Weighted clusters for the spin-1/2 XY model on the body-centred cubic lattice, Δ = 0

Spins 1/2 sit on the infinite body-centred cubic lattice. Its 3D cell has one site (A), and A(1,0,0) is A shifted by (1,0,0) cells. Each cell's four bonds are equivalent, with J = 1: A–A(1,0,0), A–A(0,1,0), A–A(0,0,1), A–A(1,1,1).
H = Σ J (SˣᵢSˣⱼ + SʸᵢSʸⱼ + Δ SᶻᵢSᶻⱼ) counts each bond once, with Δ = 0 and ħ = 1. Bound the ground-state energy per site, e.

Bounds are rounded outwards (lower ones down, upper ones up). Gaps and percentages come from the printed numbers.

Let t be the mean of ⟨SˣSˣ + SʸSʸ⟩ over the bonds and z that of ⟨SᶻSᶻ⟩ over the bonds. Then e = 4t. One bond splits by its total Sᶻ, with levels −0.5, 0.5, 0. Term by term, e ≥ −4 × 0.5 = −2.0000.

Any state bounds e from above. These repeat a unit along the given cell vectors, perhaps with commuting or disjoint gates on top, so that interval arithmetic can evaluate them on the infinite lattice.
optimized unit | repeated by | e ≤
two unentangled spins | (1,1,0) (1,0,1) (0,1,1) | −1 + 10⁻⁶
two spins with 8 commuting gates exp(−iθSᶻSᶻ), one a bond, in local axes | (1,1,0) (1,0,1) (0,1,1) | −1.0350
one 16-site cluster | (2,2,0) (2,0,2) (0,2,2) | −1.0179
one 16-site cluster joined by four 4-site gates | (2,2,0) (2,0,2) (0,2,2) | −1.0270

For Anderson's cluster bound, spread one cell's total couplings, 4 for t and 0 for z, over the matching terms in a cluster, to make an operator W. Averaged over its symmetry copies, ⟨W⟩ = e in the ground state, so e ≥ λ for its lowest eigenvalue λ. The weights can be tuned, and other terms added with weights that cancel over equivalent places, since neither changes that average. These are six of 43 clusters tried with tuned weights, each the best trade-off of bound and simplicity in its size range, except V, picked as a weaker contrast:
I, A with four of its eight neighbours: A, A(−1,0,0), A(0,−1,0), A(0,0,−1), A(1,1,1)
II, A with six of its eight neighbours: A, A(0,−1,0), A(0,0,−1), A(1,1,1), A(0,1,0), A(0,0,1), A(−1,−1,−1)
III, A with its eight neighbours: A, A(1,0,0), A(−1,0,0), A(0,1,0), A(0,−1,0), A(0,0,1), A(0,0,−1), A(1,1,1), A(−1,−1,−1)
IV, A with its eight neighbours and three further sites: A, A(−1,0,0), A(1,0,0), A(0,−1,0), A(0,0,−1), A(1,1,1), A(0,1,0), A(0,0,1), A(−1,−1,−1), A(−1,−1,0), A(−1,0,−1), A(0,1,1)
V, a bond with eight of its 14 neighbours and two further sites: A, A(1,0,0), A(−1,0,0), A(2,0,0), A(−2,0,0), A(3,0,0), A(0,−1,0), A(0,0,−1), A(1,1,0), A(1,0,1), A(0,−1,−1), A(1,1,1)
VI, a bond with twelve of its 14 neighbours: A, A(1,0,0), A(0,−1,0), A(0,0,−1), A(1,1,0), A(1,0,1), A(0,−1,−1), A(1,1,1), A(0,1,0), A(0,0,1), A(1,−1,0), A(1,0,−1), A(−1,−1,−1), A(2,1,1)

The table has certified lower bounds on e, with the number of free weights in brackets. The gap is from a row's best bound to the best trial state's energy, relative to that energy's magnitude, 1.0350.
cluster | sites | bonds | equal weights | tuned weights | added pair terms | added four-site terms | gap | seconds
I | 5 | 4 | −1.2248 | none free | none free | none free | 18% | <0.1
II | 7 | 6 | −1.1548 | none free | none free | none free | 12% | 0.1
III | 9 | 8 | −1.1181 | none free | none free | none free | 8.0% | 0.4
IV | 12 | 20 | −1.1342 | −1.1042 (12) | −1.0958 (32) | not run | 5.9% | 5
V | 12 | 17 | −1.1996 | −1.1277 (8) | −1.1203 (16) | −1.1195 (80) | 8.2% | 46
VI | 14 | 25 | −1.1261 | −1.0916 (8) | −1.0915 (18) | not run | 5.5% | 7
On VI, tuned weights close 38% of the gap from −1.1261 and added pair terms 0.11%.

Number the sites of VI from 1 to 14. Each row's terms share its weight evenly.
for | terms | equal weight | mean in a ground state of that W | tuned weight
t | 1–2 | 0.16 | −0.257 | 2.4
t | 1–3, 1–4, 1–8, 2–5, 2–6, 2–7 | 0.96 | −0.261 | 1
t | 1–9, 1–10, 1–13, 2–11, 2–12, 2–14 | 0.96 | −0.278 | 1
t | 3–6, 3–7, 4–5, 4–7, 5–8, 6–8 | 0.96 | −0.274 | 0
t | 3–11, 4–12, 5–9, 6–10, 7–13, 8–14 | 0.96 | −0.317 | −0.4
z | 1–2 | 0 | −0.021 | −2
z | 1–3, 1–4, 1–8, 2–5, 2–6, 2–7 | 0 | −0.028 | 0.7
z | 1–9, 1–10, 1–13, 2–11, 2–12, 2–14 | 0 | −0.039 | 0.9
z | 3–6, 3–7, 4–5, 4–7, 5–8, 6–8 | 0 | −0.042 | 0
z | 3–11, 4–12, 5–9, 6–10, 7–13, 8–14 | 0 | −0.072 | 0.4
Equal weights let t be −0.317 on 3–11 but −0.257 on the equivalent 1–2. Tuning gives these two terms the weights −0.067 and 2.4, and both means become −0.273 in a mixture of the tuned W's lowest states. For total Sᶻ = 0, 1, 2, 3, 4, W's lowest levels are −1.0920, −1.0882, −1.0764, −1.0554, −1.0230, and no other sector goes below the least of them. With these rounded weights, interval Cholesky factorization proves W ≥ −1.0921, so e ≥ −1.0921. The table's −1.0916 comes from a separate certificate, with the weights tuned to seven decimals.

The best lower bound is the table's entry for VI with added pair terms, whose certificate isn't printed. So −1.0915 ≤ e ≤ −1.0350, which is 0.0350 to 0.0915 below the unentangled state's −1. Quantum Monte Carlo on 1000 sites at temperature 1/40 gives an uncertified −1.0414 ± 0.0003, 89% of the way from the lower bound to the upper.
uncertified mean | optimum of cluster VI | best trial state | difference × coefficient in e
t | −0.2729 | −0.2587 | 0.0568
z | −0.0280 | −0.0172 | 0.0000
The last column adds up to 0.0568, which differs from cluster VI's gap of 0.0565 owing to rounding.

Retuning cluster IV, without added terms, at other values of Δ gives these bounds, beside its uncertified means:
Δ | e ≥ | t | z
−0.6 | −1.0382 | −0.27 | −0.03
−0.4 | −1.0589 | −0.28 | −0.03
−0.2 | −1.0808 | −0.28 | −0.03
0.2 | −1.1291 | −0.28 | −0.03
0.4 | −1.1558 | −0.28 | −0.03
0.8 | −1.2159 | −0.27 | −0.04
Used as a trial state at another Δ, the original ground state has energy e + (4z)(Δ), which can't be below that row's bound. Since e ≤ −1.0350, Δ = 0.8 gives z ≥ (−1.2159 + 1.0350)/3.2 ≥ −0.057 and Δ = −0.6 gives z ≤ (−1.0382 + 1.0350)/(−2.4) ≤ 0.002.